Bounds on the spin states of a linear bridge between formally e_g¹ and e_g³ ions

The cluster has five orbitals and six electrons, with model parameters in eV:
- ion A: orbitals z² and x²−y² at ε = 0, with z² raised by 0.3; U = 6, J = 1
- ligand L: orbital z at ε = −4; U = 4
- ion B: orbitals z² and x²−y² at ε = −10.5, with z² raised by 0.3; U = 6, J = 1
Each atom has Σ εᵢnᵢ + U Σ nᵢ↑nᵢ↓, plus Kanamori's (U − 5J/2)nᵢnⱼ − 2J Sᵢ·Sⱼ + J(c†ᵢ↑c†ᵢ↓cⱼ↓cⱼ↑ + h.c.) for each pair of its orbitals. The hopping −t Σσ (c†ᵢσ cⱼσ + h.c.) has t = 0.6 for A(z²)–L(z) and B(z²)–L(z).

E(S) is this finite model's lowest energy with total spin S, measured from −22.2 eV, the rounded minimum without hopping. Which spin is lowest, and how much of the Hilbert space does a proof need?

Bounds are rounded outwards (lower ones down, upper ones up, after a tiny safety margin that can shift even round values). Differences and percentages come from the printed numbers.

Write n(s) for an atom with n electrons and spin s. The atomic multiplets used below are
- A: 1(1/2) at 0; 2(1) at 3.3; 2(0) at 5.3; 3(1/2) at 13.6
- L: 0(0) at 0; 1(1/2) at −4; 2(0) at −4
- B: 1(1/2) at −10.2; 2(0) at −15.744 and −13.656; 3(1/2) at −18.2; 4(0) at −15.4

Sort the states of spin S into classes by the multiplet on each atom. If a state's parts have lengths xₖ, then ⟨H⟩ ≥ Σ fₖxₖ² − 2Σ τₖₗxₖxₗ, where fₖ is class k's atomic energy and τₖₗ, for l < k, is the norm of the hopping between two classes. So this comparison matrix's lowest eigenvalue bounds E(S) from below. H also conserves the parity of the electron count in each of {A(z²), L(z), B(z²)}, A(x²−y²) and B(x²−y²), so each parity sector can have its own matrix, and E(S) is at least the least of their bounds. Numerically a lowest state lies in (odd, odd, even) for S = 0 and 1. There the matrix has 11 classes for S = 0 and 11 classes for S = 1.

class | A L B | f | τ to earlier rows, S = 0 | τ to earlier rows, S = 1 | x² at the bound, S = 1 | true weight
1 | 1(1/2) 2(0) 3(1/2) | 0 | – | – | 0.913 | 0.917
2 | 1(1/2) 1(1/2) 4(0) | 2.8 | 0.600 to 1 | 0.600 to 1 | 0.036 | 0.036
3 | 2(1) 1(1/2) 3(1/2) | 3.3 | 0.735 to 1 | 0.735 to 1 | 0.044 | 0.041
4 | 2(0) 1(1/2) 3(1/2) | 5.3 | 0.424 to 1 | 0.424 to 1 | 0.005 | 0.005
5 | 2(1) 2(0) 2(0) | 5.756 | no such state | 0.681 to 3 | 0.0006 | 0.0002
6 | 2(0) 2(0) 2(0) | 7.756 | 0.681 to 4 | no such state | – | –
7 | 2(1) 2(0) 2(0) | 7.844 | no such state | 0.507 to 3 | 0.0002 | 0.00006
8 | 2(0) 2(0) 2(0) | 9.844 | 0.507 to 4 | no such state | – | –
9 | 2(1) 0(0) 4(0) | 10.1 | no such state | 0.600 to 2, 0.849 to 3 | 0.0008 | 0.0004
10 | 2(0) 0(0) 4(0) | 12.1 | 0.600 to 2, 0.849 to 4 | no such state | – | –
11 | 3(1/2) 1(1/2) 2(0) | 16.056 | 0.600 to 6 | 0.600 to 5 | <10⁻⁵ | <10⁻⁵
12 | 3(1/2) 0(0) 3(1/2) | 17.6 | 0.735 to 3, 0.424 to 4, 0.481 to 11 | 0.735 to 3, 0.424 to 4, 0.481 to 11 | 0.0001 | 0.0001
13 | 3(1/2) 1(1/2) 2(0) | 18.144 | 0.600 to 8, 0.358 to 12 | 0.600 to 7, 0.358 to 12 | <10⁻⁵ | <10⁻⁵
14 | 3(1/2) 2(0) 1(1/2) | 21.6 | 0.358 to 11, 0.481 to 13 | 0.358 to 11, 0.481 to 13 | <10⁻⁵ | <10⁻⁵

With their entries unrounded, the matrices' lowest eigenvalues are at least −0.3031 and −0.3125. Next, keep all states below a cut in f. Alone they give an upper bound. Keeping their coupling to the rest, whose own block is replaced by floors from its comparison matrix, gives a lower bound. For S = 1 the cuts keep 4, 5, 19, 23 and 30 of 45 states. The last row is a verified diagonalization, and the others took 0.2 s in all.

method | E(0) | E(1)
classes by charge alone | ≥ −0.3459 | ≥ −0.3360
classes by multiplet | ≥ −0.3031 | ≥ −0.3125
classes by multiplet and parity | ≥ −0.3031 | ≥ −0.3125
cut at 1 eV | [−0.304, 0.001] | [−0.313, 0.001]
cut at 3 eV | [−0.304, −0.123] | [−0.313, −0.123]
cut at 6 eV | [−0.3031, −0.2984] | [−0.3106, −0.2994]
cut at 10 eV | [−0.3031, −0.2988] | [−0.3061, −0.2998]
cut at 16 eV | [−0.3031, −0.3013] | [−0.3061, −0.3042]
all states | [−0.30310, −0.30309] | [−0.30602, −0.30601]

For S = 1 the multiplet bound in the sector shown misses the last row's upper end by 0.00649 eV, or 2.1% of |E(1)|, which measures the gain from hopping. Making the true state's couplings between classes all negative changes nothing, so the slack comes from its parts not attaining the norms and floors. The ground state is a triplet, as the same diagonalization puts the spins not shown at or above 3.077 eV, and the singlet is 2.91 to 2.93 meV higher. Given its upper bound, the rows down to classes by multiplet already exclude the other spin shown.

With every hopping scaled, the bound by multiplet and parity and a numerical eigenvector give these brackets.

factor | E(0) | E(1) | width/|E(1)|
0.25 | [−0.02029, −0.02028] | [−0.02033, −0.02029] | 0.20%
0.5 | [−0.07992, −0.07991] | [−0.08061, −0.08013] | 0.60%
1.5 | [−0.63488, −0.63487] | [−0.673, −0.646] | 4.2%
2 | [−1.04392, −1.04390] | [−1.135, −1.072] | 5.9%